Proving Temple's hypothesis for ¹Σg⁺ and ³Σu⁺ in two electrons on two charges 3/4 at R = 2.5 bohr

Two electrons move in the continuum around fixed point charges: X(1) and X(2) are a distance R apart, where R = 2.5. In atomic units Ĥ = h₁ + h₂ + 1/r₁₂, with h = −∇²/2 − (3/4)/r_X(1) − (3/4)/r_X(2). Energies omit the Coulomb energy among the centres, (9/16)/2.5 = 0.225. The point group is D∞h, of whose rotations about the z axis only multiples of 45° are used to sort the states. In each of the sectors ¹Σg⁺ (totally symmetric) and ³Σu⁺ (transforming like z), the levels are E₀ ≤ E₁ ≤ …, with each multiplet counted once. How much repulsion must a bound on E₁ keep for Temple's inequality to bound E₀?

Bounds are rounded outwards (lower ones and ρ down, upper ones up). Gaps and widths come from the printed numbers, and the gaps are rounded up.

For a normalized ψ of K symmetrized correlated Gaussians, λ = ⟨Ĥ⟩ is an upper bound and r = (Ĥ − λ)ψ is the residual. If λ < ρ ≤ E₁, then (Ĥ − E₀)(Ĥ − ρ) ≥ 0, which gives Temple's E₀ ≥ λ − ‖r‖²/(ρ − λ). Even with half its kinetic energy, h is certified to stay above −0.94. So with T the electrons' kinetic energy and any s > 0, Ĥ + c ≥ (T + s)/2 for c = 1.88 + s/2. Dividing the product by Ĥ + c discounts the residual's short wavelengths, and gives the weighted bound E₀ ≥ λ − μ(ρ + c)/(ρ − λ) for a certified μ ≥ 2⟨r|(T + s)⁻¹|r⟩. Both norms are rounded up far enough to cover the rounding of λ.

The states of h below −0.056 are counted by the eigenvalues above 1 of its Birman–Schwinger kernel. Expanding that in 1300 Sturmians, with a bound on the rest, shows that eigenvalue number 31 is at most 0.933, so there are only 30: 6×σg + 4×σu + 4×πu + 2×πg + 2×δg + δu + φu. Gaussian orbitals |i⟩ approximate those, and σu + πg + πu + 2×σg more allow for correlation. Bounds on their residuals prove h ≥ Σ eᵢ|i⟩⟨i| − 0.056(1 − P), where P projects on all 37. These are the main ones used below, with their radius about the centre of charge and their e:

orbital | √⟨r²⟩ | e
1σg | 2.00 | −0.6386
1σu | 2.92 | −0.3704
2σg | 5.85 | −0.2067
2σu | 7.9 | −0.1433
3σg | 7.0 | −0.1316
4σg | 12 | −0.1013
3σu | 15 | −0.0772
5σg | 14 | −0.0732
4σu | 12 | −0.0712
6σg | 20 | −0.0600

Without repulsion a configuration has its bare energy, the sum of its e. A state with an electron outside P is only known to lie above −0.6386 − 0.056 = −0.6946, a ceiling on every bound from these orbitals. Bazley's projection restores part of the repulsion: by Cauchy–Schwarz, 1/r₁₂ is at least the operator that is (Q r₁₂ Q)⁻¹ on a set Q of configurations and 0 elsewhere, so that replacement lowers every level. A bound is set either by an eigenvalue of the matrix inside Q or by something left outside. Q starts from the lowest two configurations. Each later step adds the lowest one outside if that holds the bound down, and otherwise the one that gains most at that step. The first few give a certificate: with their bare energies D on a diagonal and a rounded matrix M ≥ Q r₁₂ Q, completing squares in D + M⁻¹ − x leaves as many negative ones as there are eigenvalues below x. That is done with the exact M⁻¹ and shown rounded, without terms under 0.0005, and rounding M and x can leave it a little below the table's row for the same configurations. The conclusions use each table's last row, and not these short certificates. Each table also shows how far below λ the two bounds on E₀ fall with that ρ, rounded up.

¹Σg⁺ has 8·9/2 (σg⊗σg) + 5·6/2 (σu⊗σu) + 5·6/2 (πu⊗πu) + 3·4/2 (πg⊗πg) + 2·3/2 (δg⊗δg) + 1·2/2 (δu⊗δu) + 1·2/2 (φu⊗φu) = 77 configurations. With K = 128 (17 s), λ = −0.85591966, ‖r‖² = 0.00196, s = 0.5, c = 2.13 and μ = 2.63×10⁻⁷.

added to Q | its bare energy | ρ set by | ρ | ρ − λ | Temple gap | weighted gap
nothing |  | 1σg 2σg | −0.846 | 0.00991966 | 0.198 | 0.00003405
(1σg)² | −0.6386 − 0.6386 = −1.2772 | 1σg 2σg | −0.846 | 0.00991966 | 0.198 | 0.00003405
1σg 2σg | −0.6386 − 0.2067 = −0.8453 | 1σg 3σg | −0.771 | 0.08491966 | 0.0231 | 0.00000421
1σg 3σg | −0.6386 − 0.1316 = −0.7702 | (1σu)² | −0.741 | 0.11491966 | 0.0171 | 0.00000318
(1σu)² | −0.3704 − 0.3704 = −0.7408 | 1σg 4σg | −0.740 | 0.11591966 | 0.0170 | 0.00000316
1σg 4σg | −0.6386 − 0.1013 = −0.7399 | 1σg 5σg | −0.712 | 0.14391966 | 0.0137 | 0.00000260
1σg 5σg | −0.6386 − 0.0732 = −0.7118 | 1σg 6σg | −0.699 | 0.15691966 | 0.0125 | 0.00000240
all 77 |  | ceiling | −0.695 | 0.16091966 | 0.0122 | 0.00000235

Dropping the repulsion already gives ρ > λ. For the first three, with x = −0.656:

rows of M | rows of M⁻¹, to four decimals | diagonal of D + M⁻¹ − x
2.58  −0.67  −0.06 | 0.3998  0.0468  0.0035 | −0.2214
−0.67  5.72  0.01 | 0.0468  0.1803  0.0001 | −0.0090
−0.06  0.01  6.77 | 0.0035  0.0001  0.1477 | 0.0335

The quadratic form is about −0.221(v₁ − 0.212v₂ − 0.016v₃)² + 0.0336(v₃ + 0.026v₂)² + 0.0009v₂². Outside Q nothing is below (1σu)² at −0.7408, so E₁ ≥ −0.7408.

³Σu⁺ has 8·5 (σg⊗σu) + 5·3 (πu⊗πg) + 2·1 (δg⊗δu) = 57 configurations. With K = 256 (58 s), λ = −0.73178012, ‖r‖² = 0.00165, s = 0.5, c = 2.13 and μ = 1.21×10⁻⁷.

added to Q | its bare energy | ρ set by | ρ | ρ − λ | Temple gap | weighted gap
nothing |  | 1σg 2σu | −0.782 | −0.05021988 | no bound | no bound
1σg 1σu | −0.6386 − 0.3704 = −1.0090 | Q's matrix | −0.744 | −0.01221988 | no bound | no bound
1σg 2σu | −0.6386 − 0.1433 = −0.7819 | 1σg 3σu | −0.716 | 0.01578012 | 0.105 | 0.00001085
1σg 3σu | −0.6386 − 0.0772 = −0.7158 | 1σg 4σu | −0.710 | 0.02178012 | 0.0758 | 0.00000789
1σg 4σu | −0.6386 − 0.0712 = −0.7098 | ceiling | −0.695 | 0.03678012 | 0.0449 | 0.00000473

In this order it takes two configurations to lift ρ above λ. For the first three, with x = −0.663:

rows of M | rows of M⁻¹, to four decimals | diagonal of D + M⁻¹ − x
3.78  −0.68  −0.28 | 0.2700  0.0266  0.0092 | −0.0760
−0.68  7.62  −2.08 | 0.0266  0.1393  0.0210 | 0.0204
−0.28  −2.08  14.18 | 0.0092  0.0210  0.0738 | 0.0210

The quadratic form is about −0.0760(v₁ − 0.350v₂ − 0.122v₃)² + 0.0298(v₂ + 0.813v₃)² + 0.0024v₃². Outside Q nothing is below 1σg 4σu at −0.7098, so E₁ ≥ −0.7098.

Below, E₀ is enclosed by λ and the smallest gap. Separate Ritz calculations bound E₁ from above. The width of E₀'s enclosure is given relative to the ionization energy (the ion's ground energy, from a separate trial function, less this level's upper bound: −0.638 + 0.855 = 0.217 for ¹Σg⁺, −0.638 + 0.731 = 0.093 for ³Σu⁺).

sector | leading configurations of E₀ → E₁ (uncertified) | E₀ | width | E₁ | E₁ − E₀
¹Σg⁺ | (1σg)² (84%) → not identified | [−0.85592201, −0.85591966] | 0.0011% | [−0.695, −0.672] | [0.160, 0.184]
³Σu⁺ | 1σg 1σu (87%) → not identified | [−0.73178485, −0.73178012] | 0.0051% | [−0.695, −0.659] | [0.036, 0.073]

The second Ritz value of ψ's Gaussians, −0.660 in ¹Σg⁺, is above E₁ and would be a false ρ. The lowest triplet is ³Σu⁺, as the same methods give at least −0.6946 in every other sector.